Delsarte–Yudin bounds for 88 particles on the sphere S¹⁰ with the Yukawa repulsion exp(−2r)/r

N = 88 classical particles lie on the unit sphere in ℝ¹¹, and r is the chord between two. The energy E sums exp(−2r)/r over all 3828 pairs, and E₀ is its minimum.

Bounds are rounded outwards (lower ones down, upper ones up). Gaps come from the printed bounds, and shares of the gap are rounded so that they add up.

Write exp(−2r)/r as f(t), with t = x·y = 1 − r²/2. The zonal polynomials of S¹⁰ are P₁ = t, P₂ = (11t² − 1)/10, P₃ = (13t³ − 3t)/10, P₄ = (65t⁴ − 26t² + 1)/40, P₅ = (17t⁵ − 10t³ + t)/8, … By the addition theorem, each structure factor S_k = 1 + (1/44) Σ_pairs P_k(t) is a sum of squares. For h = Σ c_k P_k,
E = 3872 c₀ − 44 h(1) + Σ_pairs (f − h) + 44 Σ_(k≥1) c_k S_k,
so E₀ ≥ 3872 c₀ − 44 h(1) if h ≤ f and c₁, c₂, … ≥ 0.

Where should h touch f? The uniform moments are ⟨t^j⟩ = 0, 1/11, 0, 3/143, 0, … If S₁ to S_m vanished, a particle's 87 partners would have Σ t^j = 88⟨t^j⟩ − 1 = −1, 7, −1, 11/13, −1, … up to j = m. Rule m, the Gauss or Radau quadrature for these sums, puts w partners at each root t of a polynomial. As f's derivatives are nonnegative, its Hermite interpolant there is an h ≤ f. Each has c_k ≥ 0, and proves E₀ ≥ 44 Σ w f. The last column is the rule's own 1 + Σ w P_(m+1)(t), which no real configuration can make negative. All entries are calculated from the unrounded t and w.
m | polynomial | t (w) | f(t) | lower bound | S_(m+1)
1 | 87t + 1 | −0.011 (87) | 0.04089 | 156.5 | −7.7
2 | (t + 1)(43t − 3) | −1 (6.61), 0.070 (80.39) | 0.009158, 0.04791 | 172.1 | −7.3
3 | 38t² + 5t − 3 | −0.354 (35.32), 0.223 (51.68) | 0.02260, 0.06627 | 185.810 | −0.26
4 | (t + 1)(39t² + 4t − 3) | −1 (0.25), −1/3 (36.82), 3/13 (49.93) | 0.009158, 0.02337, 0.06747 | 186.185 | 1.3
At m = 5, 13t³ + 65t² + 7t − 5 has a root outside (−1, 1). Rule 4 has S₆ = 2.0, S₇ = 0.42, S₈ = 0.93, S₉ = 0.90, S₁₀ = 1.4, and nothing negative up to k = 18, so by duality those degrees add nothing.

For an explicit h of degree 4, round the nodes to −1, −0.3, −0.3, 0.2, 0.2 (doubled where h is tangent). Calculated unrounded and shown to 6 decimals, f's divided differences are
order 0: 0.009158, 0.024658, 0.024658, 0.062987, 0.062987
order 1: 0.022143, 0.040068, 0.076659, 0.138958
order 2: 0.025607, 0.073181, 0.1246
order 3: 0.039645, 0.102838
order 4: 0.052661
h = 0.009158 + 0.022143(t + 1) + 0.025607(t + 1)(t + 0.3) + 0.039645(t + 1)(t + 0.3)² + 0.052661(t + 1)(t + 0.3)²(t − 0.2)
= 0.041603 + 0.08026t + 0.108523t² + 0.11337t³ + 0.052661t⁴
= 0.052574 + 0.106422 P₁ + 0.117807 P₂ + 0.087207 P₃ + 0.032407 P₄.
Here f − h = (t + 1)(t + 0.3)²(t − 0.2)² f⁽⁵⁾(ξ)/120 ≥ 0, h(1) = 0.39642 and E₀ ≥ 186.12.

The best of 1000 numerical descents has, numerically, 7 kinds of site, with t from −0.587 to 0.387. Its verified energy gives 186.185 ≤ E₀ ≤ 186.666. Random positions average 209.96, so the correlation energy (the amount that the upper bound saves) is 23.29. Relative to the correlation energy, the gap is 130% at degree 1, 63% at 2, 3.7% at 3 and 2.1% at 4.

Of the remaining gap of 0.481, Σ (f − h) supplies 69.2% (all shares are uncertified, and from unrounded values). Here the trial's pairs are assigned to the relaxed optimum's nearest shell in t:
r | partners, relaxed | partners, trial | share of gap
1.240 | 49.9 | 47.41 | 28.4%
1.633 | 36.8 | 39.59 | 40.8%
2.000 | 0.25 | 0 | 0%
The S_k supply 30.8%. Forbidding P_k at degree 4 adds the last column to the relative gap. A 0 means zero within the solvers' tolerance.
k | c_k | relaxed S_k | trial S_k | share of gap | loss
1 | 0.107 | 0 | 2.1×10⁻⁸ | under 0.1% | 484%
2 | 0.120 | 0 | 0.0014 | 1.6% | 127%
3 | 0.0899 | 0 | 0.0030 | 2.5% | 60%
4 | 0.0333 | 0 | 0.088 | 26.7% | 1.6%

No slack term can exceed the gap, so a ground state has every r ≥ 0.47 (by interval bounds on the last f − h; the trial's least is 1.107) and S₁ ≤ 0.481/(44c₁) ≤ 0.11, or |Σx| ≤ 3.2.